Spectral gap of a quantum graph with 14 vertices and 17 wires

The wires are AC, BE, BF, CM, DF, EI, FI, GH, GJ, IK, KL of length 1; AB, AD, CD, EG, HK, HN of length 2. The Hamiltonian is −d²/dx², with ψ continuous and outgoing slopes that add up to zero at each vertex, so λ₁ = 0. Bound the gap λ₂. Which wire's length matters most?

Bounds are rounded outwards (lower ones down, upper ones up). Percentages and ratios come from the printed bounds.

Cutting CM, GJ, HN or KL disconnects the graph, so rearrangement compares it only with an interval of the same length 23 (Nicaise): λ₂ ≥ π²/529 ≥ 0.0186.

From above, take ψ linear on each wire, with A = −6, B = −2, C = −7, D = −5, E = 1, F = −2, G = 6, H = 7, I = 1, J = 6, K = 4, L = 4, M = −8, N = 9.

wire | ℓ | ∫ψ′² | ∫ψ | ∫ψ²
AB | 2 | 8 | −8 | 104/3
AC | 1 | 1 | −13/2 | 127/3
AD | 2 | 1/2 | −11 | 182/3
BE | 1 | 9 | −1/2 | 1
BF | 1 | 0 | −2 | 4
CD | 2 | 2 | −12 | 218/3
CM | 1 | 1 | −15/2 | 169/3
DF | 1 | 9 | −7/2 | 13
EG | 2 | 25/2 | 7 | 86/3
EI | 1 | 0 | 1 | 1
FI | 1 | 9 | −1/2 | 1
GH | 1 | 1 | 13/2 | 127/3
GJ | 1 | 0 | 6 | 36
HK | 2 | 9/2 | 11 | 62
HN | 2 | 2 | 16 | 386/3
IK | 1 | 9 | 5/2 | 7
KL | 1 | 0 | 4 | 16
all | 23 | 137/2 | 5/2 | 1822/3

With its mean removed, λ₂ ≤ (137/2)/(1822/3 − (5/2)²/23) = 18906/167549 ≤ 0.1129.

On all such functions, ∫ψ′² − 0.111∫ψ² has the diagonal (1.815, 2.352, 2.352, 1.815, 2.352, 2.889, 2.352, 1.815, 2.889, 0.963, 2.352, 0.963, 0.963, 0.426) and the off-diagonals −1.0185 for ℓ = 1 and −0.537 for ℓ = 2. Of its pivots 1.82, 2.19, 1.74, 1.22, 1.85, 1.09, 2.17, 1.34, 0.462, 0.074, −13.9, 1.04, 0.448, 0.0045, one is negative, so these functions' gap exceeds 0.111. The rest of a general ψ vanishes at the vertices, adds its energy without a cross term, and costs at least π²/4. By Cauchy–Schwarz, 1/λ₂ ≤ 1/0.111 + 4/π², so λ₂ ≥ 0.1062. Dividing the wires into equal elements, the same two arguments give:

length | nodes | lower | upper | width/upper | time
1 | 20 | 0.1084 | 0.1097 | 1.2% | 3 ms
1/2 | 43 | 0.10860 | 0.10891 | 0.28% | 3 ms
1/4 | 89 | 0.108649 | 0.108725 | 0.070% | 9 ms
1/8 | 181 | 0.108659 | 0.108679 | 0.018% | 30 ms

On a wire of length ℓ, a solution of energy k² is fixed by its end values, which allows an exact count. The number of levels below k² is Σ⌊kℓ/π⌋ plus the number of negative Gaussian pivots of the vertex matrix with diagonal Σ cot kℓ and off-diagonals −1/sin kℓ.

Here every kℓ is below π, so only the pivots count.

k | pivots, A to N | count
0.32964 | 5.50, 6.65, 5.28, 3.69, 5.62, 3.30, 6.57, 4.05, 1.39, 0.211, −46.3, 3.13, 1.36, 8.1×10⁻⁶ | 1
0.32965 | 5.50, 6.65, 5.28, 3.69, 5.62, 3.30, 6.57, 4.05, 1.38, 0.210, −46.4, 3.13, 1.36, −0.00015 | 2

The count alone gives 0.1086625 ≤ λ₂ ≤ 0.1086692, and its lower bound is 5.8 times the first one.

Shortening a wire cannot lower λ₂. Here each in turn loses a length of 1/2.

wire | trial ψ at its vertices | new λ₂ ≥ | new λ₂ ≤ | change of midpoint
EG | 1, 6 | 0.11574 | 0.11575 | +6.5%
AB | −6, −2 | 0.11404 | 0.11405 | +5.0%
BE | −2, 1 | 0.11636 | 0.11637 | +7.1%
DF | −5, −2 | 0.11750 | 0.11751 | +8.1%
FI | −2, 1 | 0.11744 | 0.11745 | +8.1%
HK | 7, 4 | 0.11414 | 0.11416 | +5.0%
IK | 1, 4 | 0.11590 | 0.11591 | +6.7%
CD | −7, −5 | 0.11307 | 0.11308 | +4.1%
HN | 7, 9 | 0.11524 | 0.11525 | +6.1%
AC | −6, −7 | 0.11331 | 0.11332 | +4.3%
AD | −6, −5 | 0.11193 | 0.11194 | +3.0%
CM | −7, −8 | 0.11332 | 0.11333 | +4.3%
GH | 6, 7 | 0.11354 | 0.11355 | +4.5%
BF | −2, −2 | 0.10912 | 0.10913 | +0.42%
EI | 1, 1 | 0.10871 | 0.10872 | +0.05%
GJ | 6, 6 | 0.11195 | 0.11196 | +3.0%
KL | 4, 4 | 0.10980 | 0.10981 | +1.0%

Among these, the largest rise is 8.1%, for DF.